Sturmian bounds for He₂H₃⁶⁺ as an uneven chain

Nuclei 1–5, of charges 2, 1, 1, 1, 2, are fixed on the z axis at 0, 0.6, 1.2, 2.1 and 3. An electron in ℝ³, at distances r₁, …, r₅ from them, has H = −½Δ − 2/r₁ − 1/r₂ − 1/r₃ − 1/r₄ − 2/r₅ in atomic units. We enclose its ground energy E.

Bounds are rounded outwards (lower ones down, upper ones up), and the ratios Mv/v up for E's lower bound and down for its upper one. Gaps and percentages of −E come from the printed bounds.

The point group is C∞v, and no two sites are equivalent. The table gives the distances Rᵢⱼ, the potential of the other charges Zⱼ, and ⟨H⟩ (rounded up) in each nucleus's own 1s orbital. Distances, overlaps and matrices are shown rounded, but used unrounded.
site | to 1 | to 2 | to 3 | to 4 | to 5 | Σ Zⱼ/Rᵢⱼ | 1s energy
1 | 0 | 0.6 | 1.2 | 2.1 | 3 | 3.64 | −5.28
2 | 0.6 | 0 | 0.6 | 1.5 | 2.4 | 6.50 | −4.48
3 | 1.2 | 0.6 | 0 | 0.9 | 1.8 | 5.56 | −4.48
4 | 2.1 | 1.5 | 0.9 | 0 | 0.9 | 4.95 | −4.27
5 | 3 | 2.4 | 1.8 | 0.9 | 0 | 2.75 | −4.66
Site 1 gives E ≤ −5.28, and merging all 7 units of charge gives E ≥ −24.5.

In the inner product of −½Δ + k²/2, k/rᵢ = Σₙ Pᵢₙ/n, where Pᵢₙ projects on the n² Sturmians of shell n about site i (hydrogen orbitals, all with exponent k). So H ≥ −k²/2 exactly when K = Σ ZᵢPᵢₙ/n is at most k (Birman–Schwinger). Past shell N, replacing 1/n by 1/(N+1) raises K and gives a lower bound on E, while replacing it by 0 gives an upper bound. As Σₙ Pᵢₙ = 1, either leaves a finite matrix.

For N = 1, K ≤ 3.5 + ½Σ ZᵢPᵢ₁, and that sum's nonzero eigenvalues are those of Mᵢⱼ = S(Rᵢⱼ)Zⱼ, with the overlap S(R) = (1+kR)e^(−kR). For a positive v, the top one lies between the least and greatest (Mv)ᵢ/vᵢ (Collatz–Wielandt). At k = 4.6, S(0.6) = 0.238, S(0.9) = 0.082, S(1.2) = 0.026, S(1.5) = 0.0080, S(1.8) = 0.0024, S(2.1) = 0.00068 and the rest are under 0.0005. Here are M and a v:
M | 1 | 2 | 3 | 4 | 5 | v | Mv/v
1 | 2 | 0.238 | 0.026 | 0.001 | <0.001 | 2 | 2.133
2 | 0.476 | 1 | 0.238 | 0.008 | <0.001 | 1 | 2.199
3 | 0.052 | 0.238 | 1 | 0.082 | 0.005 | 1 | 1.429
4 | 0.001 | 0.008 | 0.082 | 1 | 0.164 | 1 | 1.257
5 | <0.001 | <0.001 | 0.002 | 0.082 | 2 | 1 | 2.085
So K ≤ 3.5 + 2.199/2 ≤ 4.6, and E ≥ −10.58.
For the upper bound, K ≥ Σ ZᵢPᵢ₁. At k = 2.55, S(0.6) = 0.548, S(0.9) = 0.332, S(1.2) = 0.190, S(1.5) = 0.105, S(1.8) = 0.057, S(2.1) = 0.030, S(2.4) = 0.016 and S(3) = 0.0041. Here are M and a v:
M | 1 | 2 | 3 | 4 | 5 | v | Mv/v
1 | 2 | 0.548 | 0.190 | 0.030 | 0.008 | 6 | 2.558
2 | 1.096 | 1 | 0.548 | 0.105 | 0.031 | 5 | 2.670
3 | 0.381 | 0.548 | 1 | 0.332 | 0.114 | 3 | 2.823
4 | 0.060 | 0.105 | 0.332 | 1 | 0.664 | 1 | 3.546
5 | 0.008 | 0.016 | 0.057 | 0.332 | 2 | 1 | 2.629
So K reaches 2.558 ≥ 2.55, and E ≤ −3.25125.

More shells, with k tuned, give these bounds in interval arithmetic. Only functions invariant under C∞v are needed, as the ground state is positive.
N | functions | tail 7/(N+1) | lower | upper | gap/(−E) | time
1 | 5 | 7/2 | −10.4 | −3.3 | 120% | 40 ms
2 | 15 | 7/3 | −7.59 | −4.33 | 55% | 30 ms
3 | 30 | 7/4 | −6.68 | −4.94 | 29% | 30 ms
4 | 50 | 7/5 | −6.29 | −5.32 | 16% | 40 ms
6 | 105 | 1 | −6.04 | −5.73 | 5.2% | 50 ms
8 | 180 | 7/9 | −5.98 | −5.85 | 2.2% | 80 ms
12 | 390 | 7/13 | −5.950 | −5.915 | 0.59% | 0.2 s
16 | 680 | 7/17 | −5.944 | −5.928 | 0.27% | 0.6 s
20 | 1050 | 1/3 | −5.9410 | −5.9333 | 0.13% | 1.6 s
From N = 12 to 20 the gap falls like N^−3.0. The upper bound passes site 1's −5.28 by N = 4. An uncertified Ritz calculation in 269 Gaussians gives −5.9380.

A cut only misprices the weight beyond it. Here, uncertified, are the N = 20 trial state's weights ⟨Pᵢₙ⟩ in percent, the Gaussians' ⟨1/rᵢ⟩ = −∂E/∂Zᵢ, and the same derivative of the N = 2 lower bound.
site | n=1 | 2 | 3 | 4 | 5 | 6 | 7 | 8 | n>8 | ⟨1/rᵢ⟩ | at N=2
1 | 52.8 | 28.4 | 12.2 | 3.7 | 1.3 | 0.6 | 0.3 | 0.2 | 0.5 | 1.75 | 3.11
2 | 59.6 | 28.9 | 8.0 | 0.8 | 1.2 | 0.3 | 0.4 | 0.2 | 0.6 | 1.86 | 2.16
3 | 28.3 | 33.9 | 24.1 | 5.8 | 3.6 | 1.0 | 0.9 | 0.5 | 1.9 | 1.34 | 1.36
4 | 4.7 | 10.5 | 22.4 | 25.1 | 17.0 | 6.9 | 4.2 | 2.5 | 6.7 | 0.710 | 1.13
5 | 1.0 | 1.8 | 5.1 | 12.0 | 19.9 | 21.1 | 13.4 | 7.3 | 18.4 | 0.442 | 1.12
So ⟨−½Δ⟩ ≈ −5.938 + 2×1.75 + 1.86 + 1.34 + 0.710 + 2×0.442 ≈ 2.4. Cutting only some sites from 16 shells to 2 drops the lower bound from −5.944 to −6.888 for {5} (16% of −E), −6.189 for {4} (4.1%), −6.053 for {1} (1.8%), −6.000 for {3} (0.94%) and −5.961 for {2} (0.29%).

Changing the charge of {3}, at N = 16:
charge | E
0.25 | [−5.044, −5.024]
0.5 | [−5.325, −5.306]
0.75 | [−5.623, −5.606]
1 | [−5.944, −5.928]
1.25 | [−6.293, −6.280]
1.5 | [−6.679, −6.666]
E is concave in it, with slope −⟨1/r₃⟩. So the chords from 1 to 0.75 and 1.25 prove 1.2 ≤ ⟨1/r₃⟩ ≤ 1.46.